3-state Potts model on the kagome lattice, with J₁, J₂, J₃′, J₄ and J₅

The infinite kagome lattice consists of the integer points (x, y) with x and y not both even, with metric R² = x² + xy + y². Each site has one of 3 colours s, and H = Σ J δ(sᵢ, sⱼ), counting each pair once, with couplings labelled by symmetry class.

class | R² | example | pairs per site
1 | 1 | (1,0) to (0,1) | 2
2 | 3 | (−1,0) to (0,1) | 2
3′ | 4 | (−1,0) to (1,0), no site at its midpoint | 1
4 | 7 | (3,0) to (0,1) | 4
5 | 9 | (0,1) to (3,1) | 2

Bound the ground-state energy per site, E₀, for (J₁, J₂, J₃′, J₄, J₅) = (6, 2, 1, −1, 1), (−8, 4, 5, 6, 7) and (3, 1, 1, −1, 1).

With spatial averages P = ⟨δ(sᵢ, sⱼ)⟩, the energy per site is E = 2J₁P₁ + 2J₂P₂ + J₃′P₃′ + 4J₄P₄ + 2J₅P₅. An inequality that holds in every state of a small cluster can be averaged over all the cluster's symmetry images. That makes it a linear constraint on these moments in any configuration, periodic or not. Below, a, b, c, … are the values on a cluster's sites, in order, and brackets give the classes of their pairs. Each step adds a constraint that the last optimum violates, and minimizes E again. The steps were picked from a wider search, with the final certificate known.

For (6, 2, 1, −1, 1), E = 12P₁ + 4P₂ + P₃′ − 4P₄ + 2P₅. Term by term, E ≥ −4 at the moments (P₁, P₂, P₃′, P₄, P₅) = (0, 0, 0, 1, 0).
On the triangle a (−1,−1), b (1,0), c (0,1) [bc in class 1; ab, ac in 4], weights −1, 1, 1 give ⟨Σ N²⟩ = 3 + 2P₁ − 4P₄ ≥ 1, or L₁ = 1 + P₁ − 2P₄ ≥ 0. Here N is the total weight of the sites of one colour, and 3 integers with a given sum have the least Σ N² when as equal as possible. It was −1 at the last optimum; now linear programming gives E ≥ −2 at (0, 0, 0, 1/2, 0).
On the 4-site cluster a (−1,0), b (1,0), c (−1,1), d (0,1) [ac, bd, cd in 1; ad, bc in 2; ab in 3′], unit weights give ⟨Σ N²⟩ = 4 + 6P₁ + 4P₂ + 2P₃′ ≥ 4+1+1, or L₂ = −1 + 3P₁ + 2P₂ + P₃′ ≥ 0. It was −1; now E ≥ −1 at (0, 0, 1, 1/2, 0).
On a (1,−1), b (1,0), c (3,0), d (0,1) [ab, bd in 1; ad in 2; bc in 3′; ac, cd in 4], weights 1, 1, −1, 1 give ⟨Σ N²⟩ = 4 + 4P₁ + 2P₂ − 2P₃′ − 4P₄ ≥ 1+1, or L₃ = 1 + 2P₁ + P₂ − P₃′ − 2P₄ ≥ 0. It was −1; now E ≥ −1/3 at (0, 1/3, 1/3, 1/2, 0).
On a (−1,0), b (1,0), c (0,1), d (1,1) [bc, bd, cd in 1; ac in 2; ab in 3′; ad in 4], weights −1, 1, 1, 1 give ⟨Σ N²⟩ = 4 + 6P₁ − 2P₂ − 2P₃′ − 2P₄ ≥ 1+1, or L₄ = 1 + 3P₁ − P₂ − P₃′ − P₄ ≥ 0. It was −1/6; now E ≥ −4/25 at (1/25, 7/25, 8/25, 13/25, 0).
On a (0,−1), b (−1,0), c (1,0), d (−1,1), e (0,1) [ab, bd, ce, de in 1; ac, ad, be, cd in 2; ae, bc in 3′], unit weights give ⟨Σ N²⟩ = 5 + 8P₁ + 8P₂ + 4P₃′ ≥ 4+4+1, or L₅ = −1 + 2P₁ + 2P₂ + P₃′ ≥ 0. It was −1/25; now E ≥ −1/21 at (1/21, 2/7, 1/3, 11/21, 0).
On a (1,0), b (3,0), c (0,1), d (1,1), e (0,3) [ac, ad, cd in 1; bd, de in 2; ab, ce in 3′; ae, bc in 4; be in 5], weights 1, −1, 1, 1, −1 give ⟨Σ N²⟩ = 5 + 6P₁ − 4P₂ − 4P₃′ − 4P₄ + 2P₅ ≥ 1, or L₆ = 2 + 3P₁ − 2P₂ − 2P₃′ − 2P₄ + P₅ ≥ 0. It was −1/7; now E ≥ 0 at (0, 1/2, 0, 1/2, 0).
On a (0,−1), b (−1,0), c (1,0), d (−1,1), e (0,1), with [ab] for δ(a, b), add these lines, whose means follow the arrows:
  2([ab] + [bd] + [ce] + [de]) → 8P₁
  2[be] + [ac] + [ad] + [cd] → 5P₂
  2([ae] + [bc]) → 4P₃′
Over 3⁵ states the least sum is 3, so L₇ = −3 + 8P₁ + 5P₂ + 4P₃′ ≥ 0. It was −1/2; now E ≥ 1/9 at (1/18, 1/3, 2/9, 19/36, 0).
On a (0,−1), b (2,−1), c (−1,0), d (1,0), e (0,1), f (1,1), g (−1,2) [ac, bd, de, df, ef, eg in 1; ad, bf, ce, fg in 2; ab, be, cg, dg in a further class 3, with R² = 4; ae, cd in 3′; af, ag, bc, cf in 4; bg in 5], weights −1, 1, −1, 1, 1, 2, 1 give ⟨Σ N²⟩ = 10 + 16P₁ + 4P₂ − 4P₃′ − 12P₄ + 2P₅ ≥ 4+1+1, or L₈ = 2 + 8P₁ + 2P₂ − 2P₃′ − 6P₄ + P₅ ≥ 0. It was −1/2; now E ≥ 1/3 at (0, 1/3, 1/3, 1/3, 0).
The certificate is E − 1/3 = (1/4)L₆ + (2/3)L₇ + (7/12)L₈ + (5/4)P₁ + (7/6)P₅, in which no term is negative. From above, a search of periodic cells suggests colour 1 where 2x + y ≡ 1 mod 4; colour 2 for 3; otherwise colour 3 (6-site cell). Per cell 0 of 12, 4 of 12, 2 of 6, 8 of 24 and 0 of 12 pairs are alike, which matches the optimum, so E₀ = 1/3.
Relative to the ordering energy (a uniformly random configuration’s energy minus this one’s), 5 − 1/3 = 14/3, the gap went 93%, 50%, 29%, 14%, 11%, 8.2%, 7.1%, 4.8%, 0, and dropping one constraint reopens it to 7.1% (L₇) or 4.8% (L₈). Dropping just L₆ costs nothing. As P₃′ = 1/3 + (5/4)L₆ + (2/3)L₇ − (5/12)L₈ − (23/4)P₁ − (5/6)P₅, any configuration within ε of E₀ has 1/3 − (23/5)ε ≤ P₃′ ≤ 1/3 + 5ε.

For (−8, 4, 5, 6, 7), E = −16P₁ + 8P₂ + 5P₃′ + 24P₄ + 14P₅. With L₁ to L₈, E ≥ −16 at (1, 0, 0, 0, 0).
On (1,0), (−1,1), (0,1) [ac, bc in 1; ab in 2], weights 1, 1, −1 give ⟨Σ N²⟩ = 3 − 4P₁ + 2P₂ ≥ 1, or L₉ = 1 − 2P₁ + P₂ ≥ 0. It was −1; now E ≥ −8 at (1, 1, 0, 0, 0).
On a (1,−1), b (2,−1), c (1,0), d (3,0), e (−1,1), f (0,1), g (2,1), k (3,1), l (−1,2), m (1,2), o (0,3), p (1,3), add:
  3([ab] + [dk] + [el] + [op]) − 3([ac] + [ef] + [gk] + [mp]) − 4([bc] + [dg] + [fl] + [mo]) − 5([cf] + [gm]) → −26P₁
  [af] + [ce] + [gp] + [km] → 4P₂
  3([ae] + [kp]) + [bg] + [cd] + [fo] + [lm] → 10P₃′
  4([bm] + [co] + [df] + [gl]) + 3([ad] + [al] + [be] + [bk] + [dp] + [eo] + [ko] + [lp]) + [ag] + [ck] + [em] + [fp] → 44P₄
  4([am] + [cp] + [eg] + [fk]) + 3([bl] + [do]) → 22P₅
  2([bf] + [cl] + [dm] + [go]) − 4([cm] + [fg]) → 0, in class 3
Over 3¹² states the least sum is −6, so L₁₀ = 3 − 13P₁ + 2P₂ + 5P₃′ + 22P₄ + 11P₅ ≥ 0. It was −8; now E ≥ −9/2 at (1/2, 0, 7/10, 0, 0).
On a (1,0), b (3,0), c (−1,1), d (0,3) [ac in 2; ab in 3′; ad, cd in 4; bd in 5; bc in a further class 7, with R² = 13], unit weights give ⟨Σ N²⟩ = 4 + 2P₂ + 2P₃′ + 4P₄ + 2P₅ + 2P₇ ≥ 4+1+1, or −1 + P₂ + P₃′ + 2P₄ + P₅ + P₇ ≥ 0. On a (1,0), b (−1,1), c (3,1), d (0,3) [ab in 2; ac, ad, bd, cd in 4; bc in a further class 8, with R² = 16], unit weights give ⟨Σ N²⟩ = 4 + 2P₂ + 8P₄ + 2P₈ ≥ 4+1+1, or −1 + P₂ + 4P₄ + P₈ ≥ 0. On a (1,0), b (1,1), c (4,1), d (1,4) [ab in 1; bc, bd, cd in 5; ac in 7; ad in 8], weights −1, 1, 1, 1 give ⟨Σ N²⟩ = 4 − 2P₁ + 6P₅ − 2P₇ − 2P₈ ≥ 1+1, or 1 − P₁ + 3P₅ − P₇ − P₈ ≥ 0. Adding these three cancels P₇ and P₈ and leaves L₁₁ = −1 − P₁ + 2P₂ + P₃′ + 6P₄ + 4P₅ ≥ 0. It was −4/5; now E ≥ −16/5 at (3/5, 1/5, 0, 1/5, 0).
On a (0,−3), b (3,−3), c (0,−1), d (1,−1), e (−3,0), f (−1,0), g (1,0), k (3,0), l (−1,1), m (0,1), o (−3,3), p (0,3), add:
  −2([cd] + [cf] + [dg] + [fl] + [gm] + [lm]) → −12P₁
  2([cg] + [cl] + [df] + [dm] + [fm] + [gl]) → 12P₂
  [ac] + [bd] + [ef] + [gk] + [lo] + [mp] → 6P₃′
  [ad] + [af] + [bc] + [bg] + [ce] + [dk] + [el] + [fo] + [gp] + [km] + [lp] + [mo] → 12P₄
  2([ab] + [ae] + [bk] + [eo] + [kp] + [op]) → 12P₅
Over 3¹² states the least sum is −2, so L₁₂ = 1 − 6P₁ + 6P₂ + 3P₃′ + 6P₄ + 6P₅ ≥ 0. It was −1/5; now E ≥ −35/11 at (20/33, 7/33, 1/11, 2/11, 0).
On the sites of L₁₀, add:
  2([ab] + [dk] + [el] + [op]) − 3([ac] + [bc] + [dg] + [ef] + [fl] + [gk] + [mo] + [mp]) − 6([cf] + [gm]) → −28P₁
  2([af] + [ce] + [cg] + [fm] + [gp] + [km]) → 12P₂
  2([ae] + [kp]) → 4P₃′
  3([ad] + [bk] + [bm] + [co] + [df] + [eo] + [gl] + [lp]) + 2([al] + [be] + [dp] + [ko]) → 32P₄
  3([am] + [cp] + [eg] + [fk]) + 2([bl] + [do]) → 16P₅
  2([bf] + [cl] + [dm] + [go]) − 4([cm] + [fg]) → 0, in class 3
Over 3¹² states the least sum is −8, so L₁₃ = 2 − 7P₁ + 3P₂ + P₃′ + 8P₄ + 4P₅ ≥ 0. It was −2/33; now E ≥ −271/87 at (52/87, 19/87, 5/87, 16/87, 0).
The certificate is E + 271/87 = (45/116)L₁₀ + (79/116)L₁₁ + (37/87)L₁₂ + (32/29)L₁₃ + (5/116)P₅. Take colour 1 at (0,−7), (1,−4), (3,−4), (5,−2), (5,−1), (−7,0), (−1,0), (1,0), (5,0), (9,0), (−1,1), (0,1), (1,1), (8,1), (9,1), (10,1), (−1,2), (1,2), (3,3), (4,3), (3,4), (2,5), (3,5), (1,8), (0,9), (1,9), (1,10); colour 2 at (1,−7), (2,−7), (0,−3), (1,−3), (5,−3), (−1,−2), (1,−2), (−1,−1), (0,−1), (1,−1), (3,0), (−7,1), (2,1), (3,1), (4,1), (−7,2), (3,2), (−3,3), (−2,3), (−1,3), (5,3), (−3,4), (−3,5), (1,5), (1,6), (0,7), (1,7); otherwise colour 3, with periods (6,6), (−6,12) (81-site 3√3×3√3 cell). Per cell 96 of 162, 48 of 162, 21 of 81, 48 of 324 and 0 of 162 pairs are alike, and the moments are (16/27, 8/27, 7/27, 4/27, 0), so −271/87 ≤ E₀ ≤ −61/27. The gap, (45/116)·(4/9) + (79/116)·(4/27) + (37/87)·(8/9) + (32/29)·(5/27) = 670/783, comes from L₁₀ = 4/9, L₁₁ = 4/27, L₁₂ = 8/9 and L₁₃ = 5/27. The search did not close it.
Relative to the ordering energy, 35/3 + 61/27 = 376/27, the gap went 99%, 41%, 16%, 6.8%, 6.6%, 6.1%, and dropping one constraint widens it to 9.9% (L₁₀), 11% (L₁₁), 6.8% (L₁₂) or 6.6% (L₁₃). The simpler choice of colour 1 at (1,−1), (2,−1), (1,0), (0,1), (1,1), (2,1), (1,2); colour 2 at (−3,0), (5,0), (3,1), (4,1), (5,1), (3,2), (0,3); otherwise colour 3, with periods (6,−2), (2,4) (21-site √7×√7 cell) has moments (9/14, 2/7, 1/7, 1/7, 1/7), so the certificate's nonzero terms are L₁₀ = 9/14, L₁₁ = 1/2, L₁₂ = 1, L₁₃ = 3/14 and P₅ = 1/7, and it lies (45/116)·(9/14) + (79/116)·(1/2) + (37/87)·1 + (32/29)·(3/14) + (5/116)·(1/7) = 766/609 above the lower bound.

For (3, 1, 1, −1, 1), E = 6P₁ + 2P₂ + P₃′ − 4P₄ + 2P₅. With L₁ to L₁₃, E ≥ −73/90 at (2/45, 7/15, 7/90, 47/90, 0).
On a (1,−2), b (0,−1), c (1,−1), d (−1,0), e (1,0), f (−2,1), g (−1,1), k (0,1), l (1,1), add:
  5([bd] + [ce] + [gk]) + 2([bc] + [dg] + [ek]) + [ab] + [ac] + [df] + [el] + [fg] + [kl] → 27P₁
  [be] + [bg] + [cd] + [ck] + [dk] + [eg] → 6P₂
  [bk] + [cg] + [de] → 3P₃′
  −2([ag] + [ak] + [bl] + [cf] + [dl] + [ef]) → −12P₄
  [af] + [al] + [fl] → 3P₅
Over 3⁹ states the least sum is −1, so L₁₄ = 1 + 27P₁ + 6P₂ + 3P₃′ − 12P₄ + 3P₅ ≥ 0. It was −31/30; now E ≥ −11/15 at (2/15, 3/10, 2/15, 17/30, 0).
On a (1,−2), b (−1,−1), c (0,−1), d (1,−1), e (2,−1), f (−1,0), g (1,0), k (−2,1), l (−1,1), m (0,1), o (1,1), p (−1,2), add:
  8([cd] + [cf] + [dg] + [fl] + [gm] + [lm]) + 2([ac] + [ad] + [bc] + [bf] + [de] + [eg] + [fk] + [go] + [kl] + [lp] + [mo] + [mp]) → 72P₁
  4([ab] + [ae] + [bk] + [eo] + [kp] + [op]) + 3([cg] + [cl] + [df] + [dm] + [fm] + [gl]) → 42P₂
  4([cm] + [dl] + [fg]) → 12P₃′
  −4([al] + [am] + [bg] + [bm] + [co] + [cp] + [dk] + [dp] + [ef] + [el] + [fo] + [gk]) → −48P₄
  3([ak] + [ao] + [be] + [bp] + [ep] + [ko]) → 18P₅
Over 3¹² states the least sum is 0, so L₁₅ = 12P₁ + 7P₂ + 2P₃′ − 8P₄ + 3P₅ ≥ 0. It was −17/30; now E ≥ −2/3 at (1/9, 4/9, 0, 5/9, 0).
The certificate is E + 2/3 = (6/11)L₁ + (4/33)L₁₄ + (2/11)L₁₅ + (3/11)P₃′ + (12/11)P₅. Take colour 1 where 7x + y ≡ 0, 1, 5, 9, 10, 14, 16, 18, 20 mod 24; colour 2 for 3, 7, 11, 15, 19, 23; otherwise colour 3 (36-site cell). Per cell 8 of 72, 32 of 72, 0 of 36, 80 of 144 and 0 of 72 pairs are alike, which matches the optimum, so E₀ = −2/3.
Relative to the ordering energy, 7/3 + 2/3 = 3, the gap went 4.8%, 2.2%, 0, and dropping one constraint reopens it to 4.4% (L₁), 3.8% (L₁₄) or 2.2% (L₁₅). As P₁ = 1/9 − (2/11)L₁ + (7/99)L₁₄ − (2/33)L₁₅ − (1/11)P₃′ − (1/33)P₅, any configuration within ε of E₀ has 1/9 − (1/3)ε ≤ P₁ ≤ 1/9 + (7/12)ε.

The searches whose results were kept took 4 s.